A spin-1 Coulomb problem with Weyl spin–orbit coupling, in a Zeeman field

In effective atomic units, H = ½p² + S·p − S_z − 1/r, with spin-1 matrices S. Enclose E, the lowest level with J_z = L_z + S_z = 1, in the 3D continuum.

Bounds are rounded outwards (lower ones down, upper ones up), and each ε up to which W ≥ 0 is proved is rounded down. Gaps and percentages come from the printed numbers.

Without the attraction, H₀ has the lowest band ½p² − √(p_x² + p_y² + (p_z − 1)²). At its minimum the spin lies along the field, and the energy is E₀ = −1²/2 − 1 = −1.5.

Absorbing the coupling into a matrix gauge field costs at most (1 + 1)/2, so the diamagnetic inequality gives E ≥ −0.5 − 1 − 1 = −2.5. Giving 0.245p² to the attraction puts its lowest level in this sector, n = 1, at −0.5/0.49. Then the band of H₀ − 0.245p² starts at −1²/1.02 − 1 = −101/51. Together, E ≥ −3.0009. From above, the trial function e^(−λr) with nℓ, m, spin = 1s, 0, +1 has ⟨H⟩ = 0.5λ² − λ − 1, and λ = 1 gives E ≤ −1.5.

To prove E ≥ ε, show that H − ε has no negative eigenvalue. For a share t of the kinetic energy, write H − ε = [t(p² + λ²)/2 − 1/r] + W. The bracket is diagonal in the Sturmians, which are Coulomb functions with the common exponent λ and ⟨1/r⟩ = 1, here times i^ℓ. Its entries are tλn − 1, with n = radial nodes + ℓ + 1, so only the first few are negative. If W ≥ 0, then W ≥ WP(PWP)⁻¹PW for any projector P (Aronszajn), and with P on a few Sturmians that leaves a finite matrix. For one function φ, with w = ⟨s, Wφ⟩ on each Sturmian s, the determinant changes sign, so that one negative eigenvalue is lifted, if ⟨φ, Wφ⟩ + Σw²/(tλn − 1) < 0. Sturmians left out of a table have w = 0.

Take t = 0.39, λ = 1.8 and ε = −2.49. Then the band of H₀ − 0.195p² starts at −1²/1.22 − 1 = −111/61. That is at least ε + tλ²/2 = −1.8582, so W ≥ 0. For the single Sturmian φ with nℓ, m, spin = 1s, 0, +1,
  Wφ = [1.098/r + 0.87 + S·p − S_z]φ.
The table has each operator's element between s and φ at λ = 1. By scaling, w is their sum with the weights 0.87/1.8 ≈ 0.48333, 1 and −1/1.8 ≈ −0.55556, plus 1.098 for s = φ.
s (nℓ, m, spin) | overlap | S·p | S_z | w | tλn − 1 | w²/(tλn − 1)
1s, 0, +1 | 1 | 0 | 1 | 1.026 | −0.298 | −3.532
2s, 0, +1 | −√2/2 | 0 | −√2/2 | 0.05107 | 0.404 | 0.0065
2p, 1, 0 | 0 | −√2/2 | 0 | −0.7071 | 0.404 | 1.238
2p, 0, +1 | 0 | √2/2 | 0 | 0.7071 | 0.404 | 1.238
The last column and ⟨φ, Wφ⟩ = 1.026 add up to −0.024 < 0. That lifts the bracket's only negative entry, so E ≥ −2.49.

A mixture φ = Σ c·s does better, at t = 0.32, λ = 1.8 and ε = −2.29. Then the band of H₀ − 0.16p² starts at −1²/1.36 − 1 = −59/34. That covers ε + tλ²/2 = −1.7716. With ⟨X⟩ for ⟨s, Xφ⟩ at λ = 1.8,
  w = ⟨s, Wφ⟩ = 1.224·n·c + 0.67⟨1⟩ + ⟨S·p⟩ − ⟨S_z⟩.
s (nℓ, m, spin) | c | ⟨1⟩ | ⟨S·p⟩ | ⟨S_z⟩ | w | tλn − 1 | w²/(tλn − 1)
1s, 0, +1 | 15 | 8.726 | −4.950 | 8.726 | 10.53 | −0.424 | −261.5
2s, 0, +1 | −1 | −7.004 | 0 | −7.004 | −0.1367 | 0.152 | 0.12
2p, 1, 0 | 3 | 3.3333 | −10.607 | 0 | −1.030 | 0.152 | 6.980
2p, 0, +1 | −4 | −4.4444 | 10.607 | −4.4444 | 2.282 | 0.152 | 34.26
3s, 0, +1 | 0 | 0.6804 | 2.858 | 0.6804 | 2.633 | 0.728 | 9.523
3p, 1, 0 | 0 | −1.6667 | 1.0000 | 0 | −0.1167 | 0.728 | 0.019
3p, 0, +1 | 0 | 2.222 | −1.000 | 2.222 | −1.733 | 0.728 | 4.125
3d, 2, −1 | 0 | 0 | −4.243 | 0 | −4.243 | 0.728 | 24.73
3d, 1, 0 | 0 | 0 | 4.000 | 0 | 4.000 | 0.728 | 21.98
3d, 0, +1 | 0 | 0 | −2.887 | 0 | −2.887 | 0.728 | 11.45
Here Σ cw = 145.9 and the last column sums to −148.3. Their total is negative, so E ≥ −2.29.

Now P takes all Sturmians with n ≤ N. The upper bound is Rayleigh–Ritz's in the same shells, with its own λ, and both are checked in interval arithmetic.
N | functions | λ | t | lower | upper | gap/binding | seconds, given λ
1 | 1 | 1.7 | 0.42 | −2.47 | −1.50 | 1.5 | 0.009
2 | 4 | 1.6 | 0.37 | −2.27 | −2.01 | 0.40 | 0.009
3 | 10 | 1.6 | 0.33 | −2.174 | −2.128 | 0.071 | 0.009
5 | 31 | 1.6 | 0.32 | −2.14927 | −2.14820 | 0.0016 | 0.01
7 | 64 | 1.6 | 0.32 | −2.148770 | −2.148744 | 4.0e-5 | 0.02
10 | 136 | 1.6 | 0.32 | −2.148758432 | −2.148758341 | 1.4e-7 | 0.03
The binding energy obeys 0.648758341 ≤ E₀ − E ≤ 0.648758432, and relative gaps use its lower end. The earlier lower bounds fall short of the best upper one by 54% (diamagnetic inequality), 131% (shared kinetic energy), 53% (one-function projection) and 22% (mixture).

Perturbation theory from −1/2 adds −1 at first order, and −1 (ℓ = 1) at second order. Its total, −2.500, is below the best lower bound by 54% of the binding energy.

Keeping only the lowest angular momenta, at N = 7 and the same λ, with t searched afresh:
max ℓ | its weight in ψ at N = 10 (uncertified) | lower | upper
0 | 0.57837 | −2.46 | −1.49
1 | 0.34942 | −2.27 | −2.04
2 | 0.06507 | −2.162 | −2.1392
3 | 0.00656 | −2.14974 | −2.14795
4 | 5.4e-4 | −2.148828 | −2.148686

At N = 7 and λ = 1.6, a small t leaves more Sturmians with tλn < 1, and a large t makes W ≥ 0 fail sooner:
t | 1/(tλ) | W ≥ 0 is proved up to ε = | lower
0.03 | 20.8 | −1.5539 | none found
0.08 | 7.81 | −1.6459 | none found
0.2 | 3.13 | −1.8810 | −2.148805
0.32 | 1.95 | −2.1449 | −2.148770
0.64 | 0.977 | −3.2081 | −3.21

The best Ritz function's moments (uncertified), with the first trial's in brackets, are ⟨1/r⟩ ≈ 1.19 (1.00), ⟨r⟩ ≈ 1.22 (1.50), ⟨S·p⟩ ≈ −1.25 (0) and ⟨S_z⟩ ≈ 0.929 (1.00).

Other levels, bounded the same way:
sector | level | lower | upper | level − E ≥ | ≤
J_z = 0 | 1 | −1.75719 | −1.75718 | 0.39156 | 0.39158
J_z = 2 | 1 | −1.69933 | −1.69932 | 0.44942 | 0.44944
J_z = −1 | 1 | −1.60351 | −1.60337 | 0.54524 | 0.54539

Varying a factor on the coupling:
factor | E₀ | binding at least | at most
0.3 | −1.045 | 0.51582 | 0.51583
0.7 | −1.245 | 0.57934 | 0.57935
1 | −1.5 | 0.64875 | 0.64876
1.4 | −1.98 | 0.75756 | 0.75757